Ground-state bootstrap of a Kerr oscillator with one-photon driving

A bosonic mode a has, with no cut-off on the number of quanta,
  H = a†²a² − 2a†a + 3(a† + a) − (a†²a + a†a²).
Bound its lowest eigenvalue E₀ on both sides.

Bounds, including derived ones, are rounded outwards (lower ones down, upper ones up). Widths and growth factors come from the printed numbers, and keep two significant digits.

Means are taken in a ground state, averaged over complex conjugation, so they are real. The equation of motion is
  [a, H] = 2a†a² − 2a†a − a² − 2a + 3
For y(m, n) = ⟨a†ᵐaⁿ⟩, stationarity is the recursion
  2(m − n) y(m + 1, n + 1) − (m − 2n) y(m + 1, n) − (2m − n) y(m, n + 1) + (m − n)(m + n − 3) y(m, n) + n(n − 4) y(m, n − 1) − m(m − 4) y(m − 1, n) = 0
Some of its first cases, as ⟨[O, H]⟩ = 0, are
  O = a: 2⟨a†a²⟩ − ⟨a²⟩ − 2⟨a†a⟩ − 2⟨a⟩ + 3 = 0
  O = a²: 4⟨a†a³⟩ − 2⟨a³⟩ − 4⟨a†a²⟩ − 2⟨a²⟩ + 4⟨a⟩ = 0
  O = a†a²: 2⟨a†²a³⟩ − 3⟨a†²a²⟩ − 3⟨a²⟩ + 4⟨a†a⟩ = 0
  O = a³: 6⟨a†a⁴⟩ − 3⟨a⁴⟩ − 6⟨a†a³⟩ + 3⟨a²⟩ = 0
No operator lowers the ground energy, so ⟨O†[H, O]⟩ ≥ 0:
  O = a: −2⟨a†²a²⟩ + 3⟨a†a²⟩ + 2⟨a†a⟩ − 3⟨a⟩ ≥ 0
  O = a†: 2⟨a†²a²⟩ − 3⟨a†a²⟩ + 2⟨a†a⟩ − ⟨a⟩ − 2 ≥ 0
  O = a†a: ⟨a†a²⟩ − 3⟨a⟩ ≥ 0
  O = a²: −4⟨a†³a³⟩ + 6⟨a†²a³⟩ + 2⟨a†²a²⟩ − 4⟨a†a²⟩ ≥ 0
  O = a†²: 4⟨a†³a³⟩ − 6⟨a†²a³⟩ + 22⟨a†²a²⟩ − 24⟨a†a²⟩ + 16⟨a†a⟩ − 12⟨a⟩ − 4 ≥ 0

For a short certificate, H equals −5.92 + v†Gv, where the positive pivots of G's Gaussian elimination show that it is a sum of squares:
  v = (a², a†a, a, a†, 1), G = [0.082, 0, 0.116, 0, 0.07; 0, 0.918, −1.1756, 0.0596, −2.31; 0.116, −1.1756, 1.69405, −0.07, 3.08; 0, 0.0596, −0.07, 0.00795, −0.1396; 0.07, −2.31, 3.08, −0.1396, 5.91205], pivots ≈ 0.082, 0.92, 0.024, 0.0024, 0.010
So E₀ ≥ −5.92.

By themselves, squares O†O with O above degree 2 add nothing, since their leading terms can't cancel. They count in the rows that impose both ⟨O†O⟩ ≥ 0 and ⟨O†[H, O]⟩ ≥ 0. The table has the least and greatest ⟨H⟩ that the constraints allow, for all O up to a degree, from exactly checked semidefinite duals. The width between them is relative to 0.892, the best upper bound's gain over the best coherent state, whose energy is about −5.

constraints | free moments | lower | upper | width | seconds
squares only | 8 | −5.8946 | none | — | 0.01
both, degree 2 | 7 | −5.8946 | −0.589 | 5.9 | 0.03
both, degree 3 | 10 | −5.8921914 | −5.8870 | 0.0058 | 0.04
both, degree 4 | 13 | −5.892185879 | −5.892185878 | 1.1×10⁻⁹ | 0.06

A trial state with 70 oscillator states gives E₀ ≤ −5.892185878. With constraints left out at degree 3, each bound's distance from the opposite end of the best interval, [−5.892185879, −5.892185878], grows by the factor in brackets:

restriction | lower | upper
O above degree 2 only annihilates | −5.8933 (×200) | −0.646 (×1000)
O above degree 2 has at most one creation operator | −5.89304 (×150) | −1.646 (×820)
⟨O†[H, O]⟩ ≥ 0 only to degree 2, stationarity kept | −5.89254 (×64) | −1.654 (×820)
⟨O†O⟩ only to degree 2 | −5.89307 (×160) | −5.793 (×19)

With ⟨H⟩ at most the trial state's energy, the constraints bound other means, beside uncertified values.

mean of | certified at degree 3 | an optimum with squares only
a†a | [1.27769, 1.27777] | 1.28
a†²a² | [0.87207, 0.87238] | 0.87
a† + a | [−2.02855, −2.02850] | −2.03
a†² + a² | [1.19286, 1.19290] | 1.18

The best coherent state, rounded to a = −1, gives E₀ ≤ −5.000. On the Fock states |0⟩, |1⟩, |2⟩, |3⟩,
  H = [0, 3, 0, 0; 3, −2, 2√2, 0; 0, 2√2, −2, √3; 0, 0, √3, 0],
and the vector (−0.51, 1, −0.84, 0.25) gives E₀ ≤ −5.89213. The ratio ⟨a†²a²⟩/⟨a†a⟩² is in [0.5341, 0.5344], so the number distribution is narrower than Poisson's. The variance of a + a† is in [0.6332, 0.6337], below the vacuum's 1.